Lower bounds from spin-reflection positivity for a complete bipartite graph of 3 and 6 sites in the attractive Hubbard model

The nine sites have one orbital each, and the 18 bonds are 3–4, 1–4, 1–5, 1–6, 1–7, 1–8, 1–9, 2–4, 2–5, 2–6, 2–7, 2–8, 2–9, 3–5, 3–6, 3–7, 3–8 and 3–9. The Hamiltonian is H = −t Σ hᵢⱼ + U Σ nᵢ↑nᵢ↓, where hᵢⱼ = Σσ (c†ᵢσ cⱼσ + h.c.) hops along a bond. Here t = 1 and U = −8, so energies are in units of t.

E(N) is the lowest energy of this finite lattice model with N electrons. We certify E(4) and its even neighbours.

Bounds are rounded outwards (lower ones down, upper ones up), unless marked ≈. Differences and percentages come from the printed numbers.

Every multiplet of 4 electrons has a state with two of each spin. Its amplitudes form a 36×36 matrix W, indexed by the up and down occupations a and b. H acts as L(W) = TW + WT + D∘W, where T is the one-body operator for two spinless fermions, ∘ multiplies entries and D(a, b) = −8a·b. So D is minus a Gram matrix.

Replacing a Hermitian W by |W| can't raise that term and changes no other, so some lowest state has W₀ ⪰ 0 (Lieb). If W ≻ 0 and L(W) ⪰ eW, then E(4) tr(W₀W) = tr(W₀L(W)) ≥ e tr(W₀W). This matrix form of Barta's bound needs only 36×36 factorizations for 1,296 amplitudes. The one-electron levels are ±4.243 and 0 (seven times). W = 1 has L(W) = 2T − 16, so the lowest two give e ≈ 2×(−4.243) − 16 = −24.486. The best determinant found gives −18.87459 and a converged Lanczos vector −19.66695. Errors below are measured from the latter, as shares of the correlation energy between the two, 0.79236.

The matrix exp(−βT) is a number-projected BCS state, and multiplying its entries by exp(−gD), a Gutzwiller factor, keeps it positive. With tr W² = 1 and δ = 10⁻⁷ added to the diagonal, the largest e and the Rayleigh quotient bracket E(4) (a dash is below −100):

β | g = 0 | g = 0.05 | g = 0.1 | g = 0.2 | g = 0.3
0.1 | [−21.9, −18.2] | [−22.6, −17.6] | [−23.2, −17.1] | [−23.9, −16.5] | [−24.2, −16.2]
0.2 | [−21.4, −19.23] | [−21.3, −18.72] | [−22.1, −18.0] | [−23.3, −17.0] | [−24.0, −16.4]
0.3 | [−36, −19.37] | [−20.46, −19.32] | [−21.4, −18.75] | [−22.9, −17.4] | [−23.8, −16.7]
0.5 | [–, −18.67] | [−23.5, −19.47] | [−20.53, −19.39] | [−22.4, −18.1] | [−23.5, −17.0]
1 | [–, −17.6] | [−31, −18.97] | [−22.1, −19.47] | [−22.1, −18.6] | [−23.4, −17.3]
2 | [–, −17.4] | [−33, −18.85] | [−22.6, −19.44] | [−22.1, −18.67] | [−23.4, −17.4]

The best lower bound here, at β = 0.3 and g = 0.05, errs by 100%, and the best upper bound, at β = 1 and g = 0.1, by 25%. Lanczos vectors grown from W = 1 needn't be positive, so δ is tuned for their lower bounds.

steps | least eigenvalue of W | δ | E(4) ≥ | error | E(4) ≤ | error
4 | 0.05 | 0.03 | −20.34 | 85% | −19.522 | 18%

After 7 Lanczos steps, W's eigenvalues begin 0.546, 0.546, 0.235, 0.212 and 0.212. With δ = 10⁻⁷ it proves −19.66696 ≤ E(4) ≤ −19.66695, in <0.01 s. Other sectors go the same way.

N | size of W | free electrons | E(N) ≥ | E(N) ≤ | E(N) − E(N − 2)
2 | 9 | −8.486 | −10.9738 | −10.9737 | –
4 | 36 | −8.486 | −19.6670 | −19.6669 | [−8.6933, −8.6931]
6 | 84 | −8.486 | −28.0542 | −28.0541 | [−8.3873, −8.3871]
8 | 126 | −8.486 | −36.0542 | −36.0541 | [−8.0001, −7.9999]

So at N = 4 the next pair costs 0.3058 to 0.3062 more than the last, against 0.000 for free electrons.